Both sides of a second-order energy for a Morse-like well

(a) A particle on the line has H = −d²/dx² + V with V = (1/4)e^(−2x) − (9/2)e^(−x) (ħ²/2m = 1). E₀ is its lowest energy. Put y = e^(−x) > 0, so that y′ = −y and V = y²/4 − 9y/2. Adding εO to V, with O = y − y² and small ε > 0, changes E₀ by ε⟨O⟩ − ε²χ to second order. Enclose χ.
(b) As in (a), with V = 4e^(−2x) − 18e^(−x) (which becomes 4y² − 18y).

Bounds are rounded outwards (lower ones down, upper ones up). Percentages come from the rounded numbers as printed.

(a) This is the Morse problem, with the state φ = y⁴ e^(−y/2) and a gap Δ = 7 above it. Averaging over the normalized φ², ⟨yⁿ⁺¹⟩/⟨yⁿ⟩ = n + 8, so ⟨y⟩ = 8, ⟨y²⟩ = 72, ⟨y³⟩ = 720 and ⟨y⁴⟩ = 7920. Then Q = O − ⟨O⟩ = −y² + y + 64 has the variance ⟨y⁴ − 2y³ − 127y² + 128y + 4096⟩ = 7920 − 1440 − 9144 + 1024 + 4096 = 2456, and χ = (Qφ, (H − E₀)⁻¹Qφ) ≤ ⟨Q²⟩/Δ = 2456/7 < 350.9.

For any g let J = 2⟨gQ⟩ − ⟨g′²⟩, with g′ = dg/dx, and Rφ = Qφ − (H − E₀)gφ. Then ⟨R⟩ = 0 and χ − J = (Rφ, (H − E₀)⁻¹Rφ), so J ≤ χ ≤ J + ⟨R²⟩/Δ.

Take g = −2y, so that R = y² − 17y + 64. With the same moments,
  ⟨gQ⟩ = ⟨2y³ − 2y² − 128y⟩ = 1440 − 144 − 1024 = 272
  ⟨g′²⟩ = ⟨4y²⟩ = 288
  ⟨R²⟩ = ⟨y⁴ − 34y³ + 417y² − 2176y + 4096⟩ = 7920 − 24480 + 30024 − 17408 + 4096 = 152
so χ ≥ 544 − 288 = 256 and χ ≤ 256 + 152/7 = 1944/7 < 277.8.

So 256.0 ≤ χ ≤ 277.8, a gap of 8.3% of χ itself. Numerically (uncertified) χ ≈ 264.00. On the same scale the lower bound misses it by 3.0%, and the upper bounds 350.9 and 277.8 by 33% and 5.2%.

(b) This is the Morse problem, with the state φ = y⁴ e^(−2y) and a gap Δ = 7 above it. Averaging over the normalized φ², ⟨yⁿ⁺¹⟩/⟨yⁿ⟩ = (n + 8)/4, so ⟨y⟩ = 2, ⟨y²⟩ = 9/2, ⟨y³⟩ = 45/4 and ⟨y⁴⟩ = 495/16. Then Q = O − ⟨O⟩ = −y² + y + 5/2 has the variance ⟨y⁴ − 2y³ − 4y² + 5y + 25/4⟩ = 495/16 − 45/2 − 18 + 10 + 25/4 = 107/16, and χ = (Qφ, (H − E₀)⁻¹Qφ) ≤ ⟨Q²⟩/Δ = 107/112 < 0.9554.

Take g = −2y/5, so that R = 3y²/5 − 13y/5 + 5/2. With the same moments,
  ⟨gQ⟩ = ⟨2y³/5 − 2y²/5 − y⟩ = 9/2 − 9/5 − 2 = 7/10
  ⟨g′²⟩ = ⟨4y²/25⟩ = 18/25
  ⟨R²⟩ = ⟨9y⁴/25 − 78y³/25 + 244y²/25 − 13y + 25/4⟩ = 891/80 − 351/10 + 1098/25 − 26 + 25/4 = 83/400
so χ ≥ 7/5 − 18/25 = 17/25 = 0.68 and χ ≤ 17/25 + 83/2800 = 1987/2800 < 0.7097.

Take g = y²/40 − y/2, so that R = −y³/5 + 3y²/2 − 7y/2 + 5/2. With ⟨y⁵⟩ = 1485/16 and ⟨y⁶⟩ = 19305/64 as well,
  ⟨gQ⟩ = ⟨−y⁴/40 + 21y³/40 − 7y²/16 − 5y/4⟩ = −99/128 + 189/32 − 63/32 − 5/2 = 85/128
  ⟨g′²⟩ = ⟨y⁴/400 − y³/20 + y²/4⟩ = 99/1280 − 9/16 + 9/8 = 819/1280
  ⟨R²⟩ = ⟨y⁶/25 − 3y⁵/5 + 73y⁴/20 − 23y³/2 + 79y²/4 − 35y/2 + 25/4⟩ = 3861/320 − 891/16 + 7227/64 − 1035/8 + 711/8 − 35 + 25/4 = 1/20
so χ ≥ 85/64 − 819/1280 = 881/1280 > 0.6882 and χ ≤ 881/1280 + 1/140 = 6231/8960 < 0.6955.

So 0.6882 ≤ χ ≤ 0.6955, a gap of 1.1% of χ itself. Numerically (uncertified) χ ≈ 0.69141. On the same scale the lower bounds 0.6800 and 0.6882 miss it by 1.7% and 0.46%, and the upper bounds 0.9554, 0.7097 and 0.6955 by 38%, 2.6% and 0.59%.